The terms of spin 9/2 of h¹¹ with a reversed quadrupole force: a test of Hund's first rule by pair counting

Eleven electrons occupy the 22 states of one l = 5 shell, without spin–orbit coupling. With n_λ the number of pairs of orbital angular momentum λ,
H = 100 n₀ − 84 n₁ − 49 n₂ − 72 n₃ − 14 n₄ − 6 n₅ + 49 n₆ + 41 n₇ + 59 n₈ − 18 n₉ − 39 n₁₀,
scaled and rounded from Coulomb repulsion on a sphere's surface, with the monopole part dropped and the quadrupole part reversed. Bound E, the lowest of the ten terms of spin 9/2, and compare it with the term that Hund's rules pick.

Bounds are rounded outwards (lower ones down, upper ones up), and the certificate's collected terms down. Gaps and percentages come from the printed numbers.

Hund's term ¹²S occurs once and contains the determinant with m = 5, …, −5 up. That has n₁ = 3, n₃ = 7, n₅ = 11, n₇ = 15 and n₉ = 19, so E(¹²S) = −549. Likewise m = 5, 4, 3, 2, 1, 0, −1, −2, −3, −4 up and m = 5 down is a ¹⁰N state with n₁ = 5/2, n₂ = 5/26, n₃ = 80/13, n₄ = 9/13, n₅ = 517/52, n₆ = 79/68, n₇ ≈ 13.63, n₈ ≈ 1.54, n₉ ≈ 17.27 and n₁₀ ≈ 1.91, so, from the unrounded numbers, E ≤ −410.2.

Minimizing ⟨H⟩ over mean n_λ ≥ 0, under conditions that every state obeys, bounds E from below. Of the 55 pairs, spin 9/2 makes Y = n₁ + n₃ + n₅ + n₇ + n₉ = S(S + 1)/2 + 3·11·9/8 = 99/2 triplets. So E ≥ −4427.5, at n₁ = 99/2 and n₂ = 11/2. The squares of the charge and spin multipoles of rank k ≤ 10 can't be negative: G_k = 11 + 2 Σ R_k n_λ ≥ 0 and G′_k = 33 + 2 (Σ_(λ odd) − 3 Σ_(λ even)) R_k n_λ ≥ 0, with the 6j symbol R_k = 11(−1)^λ{5 5 λ; 5 5 k}. With v particles unpaired (the seniority), the quasi-spin Casimir gives n₀ = (11 − v)(13 − v)/44. The levels divide into 5 with v = 9 and 5 with v = 11, so n₀ ≤ 2/11.

Each step imposes the violated condition that raises the bound most. Only the closest runners-up are named, and bounds come from the unrounded minima.
1. G₁₀ = 11 + (352716 n₀ − 293930 n₁ + 203490 n₂ − 116280 n₃ + 54264 n₄ − 20349 n₅ + 5985 n₆ − 1330 n₇ + 210 n₈ − 21 n₉ + n₁₀)/176358 is −65.2 there. Imposing G₁₀ ≥ 0 gives E ≥ −2581.0, at n₂ = 11/2, n₃ ≈ 26.30 and n₉ ≈ 23.20. In its place, G₁ (which was −95) would give −2673.0, G′₁ (which was −33) would give −3685.0 and G′₁₀ (which was −69) would give −3782.9.
2. G₄ = 11 + (234 n₀ + 156 n₁ + 36 n₂ − 69 n₃ − 107 n₄ − 60 n₅ + 36 n₆ + 96 n₇ + 36 n₈ − 108 n₉ + 36 n₁₀)/117 is −24.2 there. Imposing G₄ ≥ 0 gives E ≥ −1750.8, at n₂ = 11/2, n₃ ≈ 26.15, n₇ ≈ 13.93 and n₉ ≈ 9.42. In its place, G₆ (which was −19) would give −2209.5, G′₄ (which was −9.0) would give −2291.1 and G₉ (which was −12) would give −2325.7.
3. G₁ = 11 − (30 n₀ + 29 n₁ + 27 n₂ + 24 n₃ + 20 n₄ + 15 n₅ + 9 n₆ + 2 n₇ − 6 n₈ − 15 n₉ − 25 n₁₀)/15 is −33.2 there. Imposing G₁ ≥ 0 gives E ≥ −1589.3, at n₁ ≈ 7.31, n₂ = 11/2, n₃ ≈ 7.73, n₇ ≈ 7.99 and n₉ ≈ 26.47. In its place, G₆ (which was −26) would give −1626.8.
4. G₃ = 11 − (2730 n₀ + 2184 n₁ + 1232 n₂ + 129 n₃ − 805 n₄ − 1260 n₅ − 1036 n₆ − 168 n₇ + 924 n₈ + 1260 n₉ − 900 n₁₀)/1365 is −29.8 there. Imposing G₃ ≥ 0 gives E ≥ −1182.7, at n₂ ≈ 1.01, n₃ ≈ 18.11, n₅ ≈ 0.909, n₇ ≈ 15.25, n₉ ≈ 15.23 and n₁₀ ≈ 4.49. In its place, G′₁₀ (which was −3.4) would give −1525.3.
5. G₆ = 11 + (13260 n₀ + 3978 n₁ − 5066 n₂ − 5032 n₃ + 2040 n₄ + 5015 n₅ − 1271 n₆ − 4878 n₇ + 4614 n₈ − 1665 n₉ + 225 n₁₀)/6630 is −17.7 there. Imposing G₆ ≥ 0 gives E ≥ −1098.9, at n₁ ≈ 3.39, n₂ ≈ 1.57, n₃ ≈ 9.10, n₅ ≈ 9.30, n₇ ≈ 10.61, n₉ ≈ 17.10 and n₁₀ ≈ 3.93. In its place, G₉ (which was −7.2) would give −1100.5.
Now all 21 hold. For a certificate, subtract the conditions with rounded multipliers, collect terms, and give all 55 pairs the lowest coefficient:
H ≥ H − 58.624 G₁₀ − 35.599 G₄ − 14.419 G₁ − 15.292 G₃ − 4.7254 G₆ − 99.979 (Y − 99/2)
≥ 3533.707 − 38.475 n₀ − 84.229 n₁ − 84.230 n₂ − 84.230 n₃ + 9.271 n₄ − 84.230 n₅ + 34.008 n₆ − 84.230 n₇ + 49.272 n₈ − 84.229 n₉ − 84.229 n₁₀
≥ 3533.707 − 55·84.230 ≥ −1099.0. The unrounded certificate, which isn't printed, proves the stronger −1098.9.

The best S = 9/2 vector in 11 determinants, with n_λ ≈ 0, 2.67, 0.66, 6.58, 0.69, 9.58, 0.77, 13.41, 1.47, 17.26, 1.91, gives E ≤ −508.1. Its excess of 590.9 over −1099.0 comes from the certificate's terms (multiplier times value in the unrounded state), led by 133.502·1.47 for n₈ (33%), 58.624·2.00 for G₁₀ (20%), 118.238·0.771 for n₆ (15%), 93.501·0.692 for n₄ (11%) and 35.599·1.69 for G₄ (10%). The linear program (6 ms) leaves a gap of 1444% of 40.9, that vector's distance to ¹²S. For O cubic in the fermion operators, O†O + OO† ≥ 0 has no three-body part. These T1 and T2 conditions (0.2 s) raise the bound to −735.9 (gap 557%).
So −186.9 ≤ E − E(¹²S) ≤ 40.9, with the lower bound from the run with T1 and T2, whose own certificate isn't printed. That leaves their order unproved.

Lower and upper bounds on the lowest term of each spin, measured from ¹²S:
S | how many | linear program | + T1, T2 | at most
11/2 | 1 | 0.0 | 0.0 | 0.0
9/2 | 10 | −549.9 | −186.9 | 40.9
7/2 | 184 | −930.1 | −339.8 | −122.1
5/2 | 1,330 | −1080.7 | −458.7 | −230.2
3/2 | 4,149 | −1187.2 | −543.6 | −359.9
1/2 | 5,088 | −1249.3 | −579.9 | −366.4
These bounds leave S = 5/2, 3/2 or 1/2 open for the ground state.